Zero-range trimers of two identical ⁸⁸Sr bosons and one ¹⁷⁴Yb atom

Two identical ⁸⁸Sr bosons and one ¹⁷⁴Yb atom are at rest in the continuum, with orbital angular momentum L = 0. Units are such that ħ²/2m = 1 and 44/87. The ⁸⁸Sr–¹⁷⁴Yb and ⁸⁸Sr–⁸⁸Sr pairs have zero-range s-wave forces, which act only while the third particle's wave number q is below Λ = 1. The scattering length is a₁ = −50, −200, −1000, ∞, 1000, 200 or 20 for the first, with a₂ = ∞. Enclose the trimers' energies E = −B.

Bounds and ranges are rounded outwards (lower ends down, upper ends up), with λ and each entry of Schur's maximum rounded up. Percentage excesses and successive ratios come from the printed bounds.

Counting levels. Below the dimer threshold, the number of levels under −B equals the number of eigenvalues above 1 of the Skorniakov–Ter-Martirosian kernel K(q, q′) on 0 < q < Λ (Birman–Schwinger). With k = ħ²/2m, a pair ij and its spectator l have kinetic energy κp² + νq², where κ = kᵢ + kⱼ and ν = kₗ + kᵢkⱼ/κ, and d(q) is the pair's inverse scattering amplitude. Passing a particle k from a pair κ to a pair κ′ contributes w/(π sin φ) times the Legendre function Q₀(z) = artanh(1/z), where sin φ = k/√(κκ′) and w counts the exchanges:
⁸⁸Sr–¹⁷⁴Yb has κ = 131/87 and ν = 175/131, so d₁(q) = √(0.8872q² + (87/131)B) − 1/a₁;
⁸⁸Sr–⁸⁸Sr has κ = 2 and ν = 175/174, so d₂(q) = √(0.5029q² + (1/2)B) − 1/a₂;
w = 1 and sin φ ≈ 0.3359 give K₁₁ ≈ 0.9477 Q₀[((131/87)q² + (131/87)q′² + B)/((88/87)qq′)]/√(d₁(q) d₁(q′));
w = √2 and sin φ ≈ 0.5762 give K₁₂ ≈ 0.7812 Q₀[(2q² + (131/87)q′² + B)/(2qq′)]/√(d₁(q) d₂(q′)).
K is symmetric, and its other blocks vanish. These decimals are rounded, and everything is calculated from the unrounded κ, ν and sin φ.

Scale invariance. At B = 1/a = 0 and without the cut-off, each block multiplies q^(is − 1/2) by 2w sinh(φs)/[s sin 2φ cosh(πs/2)], with q measured in units of √κ. At s = 0 these form the matrix [1.0827, 1.8442; 1.8442, 0], whose top eigenvalue is at most λ = 2.464. It falls to 1 at s₀ ∈ [1.02371, 1.02372], so when every a is infinite there is an Efimov tower, with energy ratios tending to exp(2π/s₀) ≈ 463. Since Q₀ is positive and falls as B grows, Schur's test rules out levels below −B if d(q) ≥ λq√(ν/κ) for all q < Λ. Take a₁ = ∞. The worst q is Λ, so B ≤ max of κ(λΛ√(ν/κ) + 1/a)² − νΛ², that is of 6.78 and 5.11.

Sharper tests. A trace of K² or K⁴ below 1 also excludes levels. For two-sided bounds, K is interpolated at n Gauss points on each of about 5 panels (more at shallower depths). Analyticity bounds the error in the Hilbert–Schmidt norm by a δ ∝ 3⁻ⁿ, and no eigenvalue moves by more. For the lowest level:
test | B ≥ | B ≤ | its excess over the best lower bound | time
Schur's test | – | 6.78 | 12086% | <0.01 s
tr K² < 1 | – | 0.0975 | 75% | 0.07 s
tr K⁴ < 1 | – | 0.0614 | 10% | 0.06 s
n = 7, δ ≈ 0.099 | 0.031 | 0.094 | 69% | 0.08 s
n = 10, δ ≈ 0.0037 | 0.0545 | 0.0568 | 2.1% | 0.09 s
n = 14, δ ≈ 4.5×10⁻⁵ | 0.055623 | 0.055651 | 0.025% | 0.1 s
n = 19, δ ≈ 1.9×10⁻⁷ | 0.05563700 | 0.05563724 | 0.00043% | 0.1 s
At that level K's largest eigenvalues in size are about 1.000, −0.561, 0.196, −0.114 and 0.039; all but the 1 are slack in the traces. The leading eigenvector is 64% ⁸⁸Sr–¹⁷⁴Yb and 36% ⁸⁸Sr–⁸⁸Sr. As the depth below threshold shrinks, the three highest eigenvalues rise (uncertified; the trace runs over all, unrounded):
depth | first | second | third | tr K²
6 | 0.0445 | 0.00019 | 1.0×10⁻⁶ | 0.002607
0.6 | 0.3837 | 0.0223 | 0.00150 | 0.1937
0.06 | 0.9818 | 0.1880 | 0.0362 | 1.316
0.006 | 1.443 | 0.4838 | 0.1511 | 3.084
0.0006 | 1.738 | 0.7975 | 0.3287 | 4.995
6×10⁻⁶ | 2.056 | 1.309 | 0.7389 | 8.863
6×10⁻⁸ | 2.207 | 1.648 | 1.107 | 12.73

The spectrum, with n = 19 (14 for the last column) and up to five levels. Depths are measured from the threshold.
a₁ | threshold B | depths of the levels | any other is shallower than
−50 | 0 | [0.04862, 0.04863] | 1×10⁻⁹
−200 | 0 | [0.05383, 0.05384]; [4.656×10⁻⁵, 4.658×10⁻⁵] | 1×10⁻⁹
−1000 | 0 | [0.05527, 0.05528]; [0.0001005, 0.0001006] | 1×10⁻⁹
∞ | 0 | [0.055637, 0.055638]; [0.00011742, 0.00011743]; [2.5362×10⁻⁷, 2.5364×10⁻⁷] | 1×10⁻⁹
1000 | 1.506×10⁻⁶ | [0.05599, 0.05601]; [0.0001342, 0.0001343]; [4.551×10⁻⁷, 4.552×10⁻⁷] | 1×10⁻⁹
200 | 3.764×10⁻⁵ | [0.05743, 0.05744]; [0.0001869, 0.0001870] | 4×10⁻⁹
20 | 0.003764 | [0.07178, 0.07179]; [3.007×10⁻⁶, 3.009×10⁻⁶] | 4×10⁻⁷
At a = ∞ successive ratios lie in [473.7, 473.9] and [462.9, 463.1], against the limit of about 463.